BH₂⁶⁺ as a scalene triangle: a lower bound from the local energy of a combination of Slater functions

An electron moves around these fixed nuclei, with positions (x, y, z) in bohr:
  1: charge 5 at (0, 0, 0)
  2: charge 1 at (−0.28, −0.11, 0)
  3: charge 1 at (0.18, −0.13, 0)
E is the ground-state energy. In atomic units, without the constant repulsion between the nuclei, H = −∇²/2 + V, where V is the sum over the nuclei of −(charge)/(distance from the nucleus). Write Δ for ∇².
A variational calculation with many Gaussians gives E ≈ −19.159 (computed). The task is to prove a lower bound without a basis set.

Terms that are alike share a coefficient, and are written as sums:
  Σ is over all the nuclei
  Σ_A is over nucleus 1
  Σ_B is over nucleus 2
  Σ_C is over nucleus 3
  Σ_K is over the pair (1, 3), 0.22 apart
  Σ_L is over the pair (1, 2), 0.30 apart
  Σ_M is over the pair (2, 3), 0.46 apart
  Σ_T is over the triple (1, 2, 3)
Inside a sum, a, b and d are the electron's distances from the first, second and third nucleus. So |∇a| = 1 and Δa = 2/a, and c = ∇a·∇b is the cosine of the angle between the directions to the two nuclei. Also r² = x² + y² + z².

For a positive function P, which may have cusps but no kink across a surface, the local energy of φ = P is
  W = Hφ/φ = V − ΔP/(2P).
For any state ψ, integration by parts gives ⟨ψ|H − W|ψ⟩ = ∫|∇ψ − ψ∇φ/φ|²/2 ≥ 0, so E ≥ inf W (Barta's inequality). If P is a linear combination of fixed functions, W ≥ a given bound is one linear constraint on the coefficients for each point, so the best bound comes from linear programs, and needs no integrals. Only a few constraints are active. Adding a multiple of f to P changes W at the rate ((V − W)f − Δf/2)/P. The sum of these rates, weighted by the active constraints' Lagrange multipliers, is the rate at which the best bound starts to change, so it gives the coefficient's sign. The exception is an f that outgrows P far away, as a negative coefficient would then make P negative. Limits are for ε → 0⁺. Where W diverges, the constraint is that its leading coefficient is not negative, and the rates are those of that coefficient. The rates use the printed coefficients. Multipliers and optimized values are only computed. The multipliers add up to 1, apart from those where W diverges, and negligible ones are left out. “Proved” means that P > 0 and W ≥ the bound were verified for all configurations by interval arithmetic on boxes, with 1/r as a coordinate far away, and with each pole bounded through its coefficient. Proved bounds are rounded down, and the gaps and their percentages come from the bounds and E as printed.

Far away, W tends to −k²/2 if P falls off as exp(−kr), so the bound can only approach E if k ≤ √(−2E) ≈ 6.19. Start with equal orbitals on all the nuclei, P = Σ(exp(−5.5a)). At a nucleus, W has a pole with coefficient 5.5/P minus the charge. For one nucleus of each kind:
  nucleus 1: P ≈ 1.486, coefficient −1.299
  nucleus 2: P ≈ 1.271, coefficient 3.327
  nucleus 3: P ≈ 1.374, coefficient 3.003
A negative pole leaves W unbounded below, so this gives no bound.

Each new term comes from a scan of simple ones, with exponents and constants sized from the variational calculation. Every candidate in turn is added, with all the coefficients roughly optimized, and is set aside if that fails or makes them very large. One of the rest is picked by how close its bound comes to the computed E, with a penalty for a long formula. The other candidates shown are sampled afterwards, favouring those that gain, but leaving out any that beat it or nearly tie. Pairs of the candidates shown are tried too, though some may be skipped. A pair is kept only if it looks clearly better than those tried that include the term picked and have no tiny coefficient. The search also tries dropping a term that it added earlier. These tries are reported only when they are adopted.

Round 1. About 120 candidates are tried for a term βf, including these:
  f = Σ_A(exp(−5.5a)), Δf = Σ_A((30.25 − 11/a) exp(−5.5a)).
  f = Σ_A(exp(−10a)), Δf = Σ_A((100 − 20/a) exp(−10a)).
  f = Σ_M(ab exp(−5a − 5b)), Δf = Σ_M((2a/b + 2b/a − 10a(2 + c) − 10b(2 + c) + 2c + 50ab(1 + c)) exp(−5a − 5b)).
  f = Σ_B(a² exp(−5.5a)), Δf = Σ_B((6 − 33a + 30.25a²) exp(−5.5a)). It outgrows P far away, so β ≥ 0.
  f = Σ_M(ab exp(−7.5a − 7.5b)), Δf = Σ_M((2a/b + 2b/a − 15a(2 + c) − 15b(2 + c) + 2c + 112.5ab(1 + c)) exp(−7.5a − 7.5b)).
With all the coefficients optimized again:
  f | best β | bound
  Σ_A(exp(−5.5a)) | 7.1 | −23
  Σ_A(exp(−10a)) | 2.2 | −27
  Σ_M(ab exp(−5a − 5b)) | −79 | −57
  Σ_B(a² exp(−5.5a)) | no bound
  Σ_M(ab exp(−7.5a − 7.5b)) | −290 | −61
Keep Σ_A(exp(−5.5a)), so that P = Σ(exp(−5.5a)) + β Σ_A(exp(−5.5a)).
With β = 7, E ≥ −23.4 is proved, which leaves a gap of 4.2 to the computed E.
At the optimum, the active constraint is:
  (1) (0.09, −0.08, 0), 0.10 from nucleus 3: multiplier 1

Round 2. About 120 candidates are tried for a term γf, including these:
  f = Σ_M(exp(−2.75a − 2.75b)/(a + b)), Δf = Σ_M((−5.5/(a(a + b)) − 5.5/(b(a + b)) + 15.125(1 + c)/(a + b) − 2/(a(a + b)²) − 2/(b(a + b)²) + 11(1 + c)/(a + b)² + 4(1 + c)/(a + b)³) exp(−2.75a − 2.75b)).
  f = Σ_L(b exp(−5.5a)), Δf = Σ_L((2/b − 11b/a + 30.25b − 11c) exp(−5.5a)). It outgrows P far away, so γ ≥ 0.
  f = Σ_K(a² exp(−5.5b)), Δf = Σ_K((6 − 11a²/b + 30.25a² − 22ac) exp(−5.5b)). It outgrows P far away, so γ ≥ 0.
  f = Σ_K(exp(−7.5a − 7.5b)), Δf = Σ_K((−15/a − 15/b + 112.5(1 + c)) exp(−7.5a − 7.5b)).
  f = Σ_M(exp(−5a − 5b)), Δf = Σ_M((−10/a − 10/b + 50 + 50c) exp(−5a − 5b)).
With all the coefficients optimized again:
  f | rate at (1) | best γ | bound
  Σ_M(exp(−2.75a − 2.75b)/(a + b)) | 3.0 | 2.9 | −21.8
  Σ_L(b exp(−5.5a)) | 0.12 | 0.69 | −23.2
  Σ_K(a² exp(−5.5b)) | −0.49 | no gain (meaning under about 1% of what is left to gain)
  Σ_K(exp(−7.5a − 7.5b)) | 4.0 | 0.31 | −22.4
  Σ_M(exp(−5a − 5b)) | 0.53 | 16 | −21.4
Keep Σ_M(exp(−5a − 5b)), so that P = Σ(exp(−5.5a)) + β Σ_A(exp(−5.5a)) + γ Σ_M(exp(−5a − 5b)).
With γ = 16 and β = 19, E ≥ −21.5 is proved, which leaves a gap of 2.3.
At the optimum, the active constraints are:
  (1) (0.16, −0.01, 0), 0.12 from nucleus 3: multiplier 0.84
  (2) (0.04, −0.04, 0), 0.057 from nucleus 1: multiplier 0.16

Round 3. So far k = 5.5. Try other values in P = Σ(exp(−ka)) + β Σ_A(exp(−ka)) + γ Σ_M(exp(−5a − 5b)), optimizing the coefficients for each:
  k = 4.4: no bound
  k = 4.9: −82.33
  k = 5.3: −22.43
  k = 5.5: −21.43
  k = 5.8: −21.09
  k = 6.1: −21.12
Keep k = 5.8, so that P = Σ(exp(−5.8a)) + β Σ_A(exp(−5.8a)) + γ Σ_M(exp(−5a − 5b)).
With γ = 7 and β = 10, E ≥ −21.1 is proved, which leaves a gap of 1.9.
At the optimum, the active constraint is:
  (1) (0.15, 0, 0), 0.13 from nucleus 3: multiplier 1

Round 4. About 120 candidates are tried for a term δf, including these:
  f = Σ_L((a − b)² exp(−2.9a − 2.9b)), Δf = Σ_L((4(a − b)/a − 5.8(a − b)²/a − 4(a − b)/b − 5.8(a − b)²/b + 4(1 − c) + 16.82(1 + c)(a − b)²) exp(−2.9a − 2.9b)).
  f = exp(−10√(0.05 + r²)), Δf = (100r²/(0.05 + r²) + 10r²/((0.05 + r²)√(0.05 + r²)) − 30/√(0.05 + r²)) exp(−10√(0.05 + r²)).
  f = Σ_L((a + b) exp(−2.9a − 2.9b)), Δf = Σ_L((2/a − 5.8(a + b)/a + 2/b − 5.8(a + b)/b − 11.6(1 + c) + 16.82(1 + c)(a + b)) exp(−2.9a − 2.9b)). It outgrows P far away, so δ ≥ 0.
  f = Σ_K((b² − a²) exp(−15b)), Δf = Σ_K((30a²/b − 90b − 225a² + 60ac + 225b²) exp(−15b)).
  f = Σ_C(a exp(−10a)), Δf = Σ_C((2/a − 40 + 100a) exp(−10a)).
With all the coefficients optimized again:
  f | rate at (1) | best δ | bound
  Σ_L((a − b)² exp(−2.9a − 2.9b)) | 0.046 | 2.2 | −20.99
  exp(−10√(0.05 + r²)) | 0.15 | 4.0 | −20.57
  Σ_L((a + b) exp(−2.9a − 2.9b)) | −0.16 | no gain
  Σ_K((b² − a²) exp(−15b)) | 0.12 | 4.3 | −20.60
  Σ_C(a exp(−10a)) | 0.14 | 3.9 | −20.69
Keep exp(−10√(0.05 + r²)), so that P = Σ(exp(−5.8a)) + β Σ_A(exp(−5.8a)) + γ Σ_M(exp(−5a − 5b)) + δ exp(−10√(0.05 + r²)).
With δ = 4, γ = 4 and β = 8, E ≥ −20.6 is proved, which leaves a gap of 1.4.
At the optimum, the active constraints are:
  (1) (−0.06, −0.24, 0.29), 0.38 from nucleus 1: multiplier 0.65
  (2) (0.12, −0.03, 0), 0.12 from nuclei 1 and 3: multiplier 0.35

Round 5. About 110 candidates are tried for a term ηf, including these:
  f = Σ_T(exp(−2a − 2b − 2d)).
  f = Σ_K((a + b)² exp(−2.9a − 2.9b)), Δf = Σ_K((4(a + b)/a − 5.8(a + b)²/a + 4(a + b)/b − 5.8(a + b)²/b + 4(1 + c) − 23.2(1 + c)(a + b) + 16.82(1 + c)(a + b)²) exp(−2.9a − 2.9b)). It outgrows P far away, so η ≥ 0.
  f = Σ_L((a² − b²) exp(−10a)), Δf = Σ_L((−60a + 20b²/a + 100a² − 100b² + 40bc) exp(−10a)).
  f = Σ_M((a + b) exp(−2.9a − 2.9b)), Δf = Σ_M((2/a − 5.8(a + b)/a + 2/b − 5.8(a + b)/b − 11.6(1 + c) + 16.82(1 + c)(a + b)) exp(−2.9a − 2.9b)). It outgrows P far away, so η ≥ 0.
  f = Σ_A(a³ exp(−5.8a)), Δf = Σ_A((12a − 46.4a² + 33.64a³) exp(−5.8a)). It outgrows P far away, so η ≥ 0.
With all the coefficients optimized again:
  f | rates at (1), (2) | weighted sum | best η | bound
  Σ_T(exp(−2a − 2b − 2d)) | 0.34, 0.092 | 0.25 | 1.4 | −20.29
  Σ_K((a + b)² exp(−2.9a − 2.9b)) | 0.48, −0.62 | 0.095 | 0.58 | −20.54
  Σ_L((a² − b²) exp(−10a)) | 0.039, −0.25 | −0.062 | −1.0 | −20.53
  Σ_M((a + b) exp(−2.9a − 2.9b)) | 0.58, −0.37 | 0.25 | 0.81 | −20.43
  Σ_A(a³ exp(−5.8a)) | 0.0233, −0.0416 | 0.00059 | no gain
Keep Σ_T(exp(−2a − 2b − 2d)), so that P = Σ(exp(−5.8a)) + β Σ_A(exp(−5.8a)) + γ Σ_M(exp(−5a − 5b)) + δ exp(−10√(0.05 + r²)) + η Σ_T(exp(−2a − 2b − 2d)).
With η = 1.4, δ = 7, γ = 3.4 and β = 10.3, E ≥ −20.31 is proved, which leaves a gap of 1.2.
At the optimum, the active constraints are:
  (1) (0.13, −0.04, 0), 0.10 from nucleus 3: multiplier 0.56
  (2) (0.24, 0.01, 0), 0.15 from nucleus 3: multiplier 0.2
  (3) (−0.01, −0.23, 0.3), 0.37 from nucleus 3: multiplier 0.16
  (4) (0.01, −0.03, 0), 0.032 from nucleus 1: multiplier 0.08

Round 6. About 110 candidates are tried for a term ζf, including these:
  f = Σ_K((b − a) exp(−5.8b)), Δf = Σ_K((−2/a + 2/b − 11.6(b − a)/b + 11.6(c − 1) + 33.64(b − a)) exp(−5.8b)).
  f = Σ_C(a³ exp(−5.8a)), Δf = Σ_C((12a − 46.4a² + 33.64a³) exp(−5.8a)). It outgrows P far away, so ζ ≥ 0.
  f = exp(−10√(0.2 + r²)), Δf = (100r²/(0.2 + r²) + 10r²/((0.2 + r²)√(0.2 + r²)) − 30/√(0.2 + r²)) exp(−10√(0.2 + r²)).
  f = Σ_L((a − b)² exp(−2.9a − 2.9b)).
  f = Σ_K(exp(−5.8a)/(1 + b)), Δf = Σ_K((−11.6/(a(1 + b)) + 33.64/(1 + b) − 2/(b(1 + b)²) + 11.6c/(1 + b)² + 2/(1 + b)³) exp(−5.8a)).
With all the coefficients optimized again:
  f | rates at (1), (2), (3), (4) | weighted sum | best ζ | bound
  Σ_K((b − a) exp(−5.8b)) | 0.58, −0.020, 0.064, 0.41 | 0.36 | 1.0 | −19.90
  Σ_C(a³ exp(−5.8a)) | −0.034, −0.050, 0.013, −0.043 | −0.030 | no gain
  exp(−10√(0.2 + r²)) | −0.0022, 0.012, 0.0052, −0.11 | −0.0068 | −25 | −20.21
  Σ_L((a − b)² exp(−2.9a − 2.9b)) | 0.038, 0.017, −0.030, 0.32 | 0.045 | 3.9 | −20.22
  Σ_K(exp(−5.8a)/(1 + b)) | 0.54, 0.063, −0.072, 1.7 | 0.44 | 5.3 | −19.72
Keep Σ_K(exp(−5.8a)/(1 + b)), so that P = Σ(exp(−5.8a)) + β Σ_A(exp(−5.8a)) + γ Σ_M(exp(−5a − 5b)) + δ exp(−10√(0.05 + r²)) + η Σ_T(exp(−2a − 2b − 2d)) + ζ Σ_K(exp(−5.8a)/(1 + b)).
With ζ = 5, η = 13, δ = 5, γ = −5.6 and β = 16.6, E ≥ −19.73 is proved, which leaves a gap of 0.57.
At the optimum, the active constraints are:
  (1) (0.25, 0.01, 0), 0.16 from nucleus 3: multiplier 0.48
  (2) (−0.17, −0.02, 0), 0.14 from nucleus 2: multiplier 0.38
  (3) (−0.05, 0.01, 0), 0.051 from nucleus 1: multiplier 0.14

Round 7. About 110 candidates are tried for a term κf, including these:
  f = Σ_C(a² exp(−5.8a)), Δf = Σ_C((6 − 34.8a + 33.64a²) exp(−5.8a)). It outgrows P far away, so κ ≥ 0.
  f = y² exp(−5.8√(0.05 + r²))/(0.05 + r²), Δf = (2/(0.05 + r²) − 40.6y²/((0.05 + r²)√(0.05 + r²)) − 14y²/(0.05 + r²)² + 33.64r²y²/(0.05 + r²)² + 29r²y²/((0.05 + r²)²√(0.05 + r²)) + 8r²y²/(0.05 + r²)³) exp(−5.8√(0.05 + r²)).
  f = Σ_A(a³ exp(−5.8a)). It outgrows P far away, so κ ≥ 0.
  f = Σ_M(exp(−2.9a − 2.9b)), Δf = Σ_M((−5.8/a − 5.8/b + 16.82(1 + c)) exp(−2.9a − 2.9b)).
With all the coefficients optimized again:
  f | rates at (1), (2), (3) | weighted sum | best κ | bound
  Σ_C(a² exp(−5.8a)) | −0.048, −0.015, −0.059 | −0.037 | no gain
  y² exp(−5.8√(0.05 + r²))/(0.05 + r²) | −0.17, −0.20, −0.24 | −0.19 | −0.53 | −19.62
  Σ_A(a³ exp(−5.8a)) | −0.014, −0.017, −0.0093 | −0.014 | no gain
  Σ_M(exp(−2.9a − 2.9b)) | 0.028, 0.10, −0.71 | −0.048 | −3.8 | −19.61
Keep Σ_M(exp(−2.9a − 2.9b)), so that P = Σ(exp(−5.8a)) + β Σ_A(exp(−5.8a)) + γ Σ_M(exp(−5a − 5b)) + δ exp(−10√(0.05 + r²)) + η Σ_T(exp(−2a − 2b − 2d)) + ζ Σ_K(exp(−5.8a)/(1 + b)) + κ Σ_M(exp(−2.9a − 2.9b)).
With κ = −4, ζ = 4, η = 14, δ = 2, γ = −3.7 and β = 12.1, E ≥ −19.62 is proved, which leaves a gap of 0.46.
At the optimum, the active constraints are:
  (1) (0.24, 0.08, 0), 0.22 from nucleus 3: multiplier 0.78
  (2) (−0.15, −0.18, 0), 0.15 from nucleus 2: multiplier 0.14
  (3) (−0.04, 0.05, 0), 0.064 from nucleus 1: multiplier 0.08

Round 8. About 110 candidates are tried for a term νf, including these:
  f = Σ_M(exp(−5.8a − 2.9b)), Δf = Σ_M((−11.6/a − 5.8/b + 8.41(5 + 4c)) exp(−5.8a − 2.9b)).
  f = exp(−5.8√(0.05 + r²)), Δf = (33.64r²/(0.05 + r²) + 5.8r²/((0.05 + r²)√(0.05 + r²)) − 17.4/√(0.05 + r²)) exp(−5.8√(0.05 + r²)).
  f = Σ_M((a + b)² exp(−2.9a − 2.9b)), Δf = Σ_M((4(a + b)/a − 5.8(a + b)²/a + 4(a + b)/b − 5.8(a + b)²/b + 4(1 + c) − 23.2(1 + c)(a + b) + 16.82(1 + c)(a + b)²) exp(−2.9a − 2.9b)). It outgrows P far away, so ν ≥ 0.
  f = Σ_K(ab exp(−7.5a − 7.5b)), Δf = Σ_K((2a/b + 2b/a − 15a(2 + c) − 15b(2 + c) + 2c + 112.5ab(1 + c)) exp(−7.5a − 7.5b)).
With all the coefficients optimized again:
  f | rates at (1), (2), (3) | weighted sum | best ν | bound
  Σ_M(exp(−5.8a − 2.9b)) | −0.054, 0.68, −0.29 | 0.030 | 0.50 | −19.60
  exp(−5.8√(0.05 + r²)) | 0.13, 0.042, −0.53 | 0.065 | 1.1 | −19.57
  Σ_M((a + b)² exp(−2.9a − 2.9b)) | 0.0071, −0.19, −0.28 | −0.043 | no gain
  Σ_K(ab exp(−7.5a − 7.5b)) | 0.0067, 0.00050, −0.0054 | 0.0049 | 27 | −19.49
Keep Σ_K(ab exp(−7.5a − 7.5b)), so that P = Σ(exp(−5.8a)) + β Σ_A(exp(−5.8a)) + γ Σ_M(exp(−5a − 5b)) + δ exp(−10√(0.05 + r²)) + η Σ_T(exp(−2a − 2b − 2d)) + ζ Σ_K(exp(−5.8a)/(1 + b)) + κ Σ_M(exp(−2.9a − 2.9b)) + ν Σ_K(ab exp(−7.5a − 7.5b)).
With ν = 27, κ = −4.6, ζ = 2, η = 12.6, δ = 1, γ = −2 and β = 11.87, E ≥ −19.5 is proved, which leaves a gap of 0.34.

In all, P = Σ(exp(−5.8a)) + 11.87 Σ_A(exp(−5.8a)) − 2 Σ_M(exp(−5a − 5b)) + exp(−10√(0.05 + r²)) + 12.6 Σ_T(exp(−2a − 2b − 2d)) + 2 Σ_K(exp(−5.8a)/(1 + b)) − 4.6 Σ_M(exp(−2.9a − 2.9b)) + 27 Σ_K(ab exp(−7.5a − 7.5b))
gives E ≥ −19.5. The gap is 1.8% of the binding energy, −E.